The band edge of a layered potential

(a) A particle on the line has H = −d²/dx² + V (ħ²/2m = 1). V is periodic, and each period has layers of widths w = (1/2, 1/2, 1/4) and heights h = (0, 10, 1). Enclose the bottom E₀ of the spectrum.
(b) As in (a), with h = (0, 10, 3).
(c) As in (a), with h = (0, 10, 8).

Bounds are rounded outwards (lower ones down, upper ones up), the free gap is rounded down, and the rank-one test's sum is rounded up. Percentages come from the rounded numbers as printed.

(a) The bottom belongs to a periodic function, and H ≥ V + W′ − W² for any W. The mean of V is μ = (5 + 1/4)/(5/4) = 21/5, an upper bound. With W′ = μ − V, W passes the interfaces at 0, 21/10, −4/5, 0 plus a constant, so centring it gives E₀ ≥ 21/5 − (29/20)² = 839/400 > 2.097.

On one period −d²/dx² ≥ Δ(1 − |1⟩⟨1|), with Δ ≤ 4π²/(Σw)², the free gap, and |1⟩ the normalized constant. By Cauchy–Schwarz, H ≥ E if E < Δ and Σw/(h + Δ − E) ≤ Σw/Δ. Here 64π²/25 > 25 = Δ, and E = 27/8 passes the rank-one test: 4/173 + 4/253 + 2/181 ≤ 0.049982 ≤ 1/20. So E₀ ≥ 27/8 = 3.375.

For an upper bound let g be periodic with mean zero and g″ = V − μ, so that ∫Vg = −∫g′². At depth t in each layer, the first-order correction is
  g = 7/40 + 3t/5 − 21t²/10: ∫g′² = 57/200, ∫g² = 113/8000
  g = −1/20 − 3t/2 + 29t²/10: ∫g′² = 211/600, ∫g² = 439/24000
  g = −3/40 + 7t/5 − 8t²/5: ∫g′² = 79/300, ∫g² = 233/96000
In all ∫g′² = 9/10, ∫g² = 223/6400 and ∫(V − μ)g² = 39/1000. So 1 + g gives E₀ ≤ 21/5 + (−9/10 + 39/1000)/(5/4 + 223/6400) = 48377/13705 < 3.530.

So 3.375 ≤ E₀ ≤ 3.530, a gap of 23% of the depth below V's mean (0.674). Numerically (uncertified) E₀ ≈ 3.5258. On the same scale the lower bounds 2.097 and 3.375 miss it by 212% and 22%, and the upper bounds 4.200 and 3.530 by 100% and 0.62%.

(b) The mean of V is μ = (5 + 3/4)/(5/4) = 23/5, an upper bound. With W′ = μ − V, W passes the interfaces at 0, 23/10, −2/5, 0 plus a constant, so centring it gives E₀ ≥ 23/5 − (27/20)² = 1111/400 = 2.7775.

Here 64π²/25 > 25 = Δ, and E = 19/5 passes the rank-one test: 5/212 + 5/312 + 5/484 ≤ 0.049942 ≤ 1/20. So E₀ ≥ 19/5 = 3.8.

At depth t in each layer, the first-order correction is
  g = 3/20 + 4t/5 − 23t²/10: ∫g′² = 169/600, ∫g² = 707/48000
  g = −1/40 − 3t/2 + 27t²/10: ∫g′² = 63/200, ∫g² = 269/16000
  g = −1/10 + 6t/5 − 4t²/5: ∫g′² = 19/75, ∫g² = 19/12000
In all ∫g′² = 17/20, ∫g² = 53/1600 and ∫(V − μ)g² = 41/2000. So 1 + g gives E₀ ≤ 23/5 + (−17/20 + 41/2000)/(5/4 + 53/1600) = 40583/10265 < 3.9536.

So 3.8000 ≤ E₀ ≤ 3.9536, a gap of 24% of the depth below V's mean (0.650). Numerically (uncertified) E₀ ≈ 3.95047. On the same scale the lower bounds 2.7775 and 3.8000 miss it by 180% and 23%, and the upper bounds 4.6000 and 3.9536 by 100% and 0.48%.

(c) The mean of V is μ = (5 + 2)/(5/4) = 28/5, an upper bound. With W′ = μ − V, W passes the interfaces at 0, 14/5, 3/5, 0 plus a constant, so centring it gives E₀ ≥ 28/5 − (7/5)² = 91/25 = 3.64.

Here 64π²/25 > 25 = Δ, and E = 47/10 passes the rank-one test: 5/203 + 5/303 + 5/566 ≤ 0.049967 ≤ 1/20. So E₀ ≥ 47/10 = 4.7.

At depth t in each layer, the first-order correction is
  g = 7/80 + 13t/10 − 14t²/5: ∫g′² = 199/600, ∫g² = 1121/64000
  g = 3/80 − 3t/2 + 11t²/5: ∫g′² = 169/600, ∫g² = 921/64000
  g = −13/80 + 7t/10 + 6t²/5: ∫g′² = 103/400, ∫g² = 743/384000
In all ∫g′² = 209/240, ∫g² = 2599/76800 and ∫(V − μ)g² = −241/8000. So 1 + g gives E₀ ≤ 28/5 + (−209/240 − 241/8000)/(5/4 + 2599/76800) < 4.8983.

So 4.7000 ≤ E₀ ≤ 4.8983, a gap of 28% of the depth below V's mean (0.703). Numerically (uncertified) E₀ ≈ 4.89664. On the same scale the lower bounds 3.6400 and 4.7000 miss it by 179% and 28%, and the upper bounds 5.6000 and 4.8983 by 100% and 0.24%.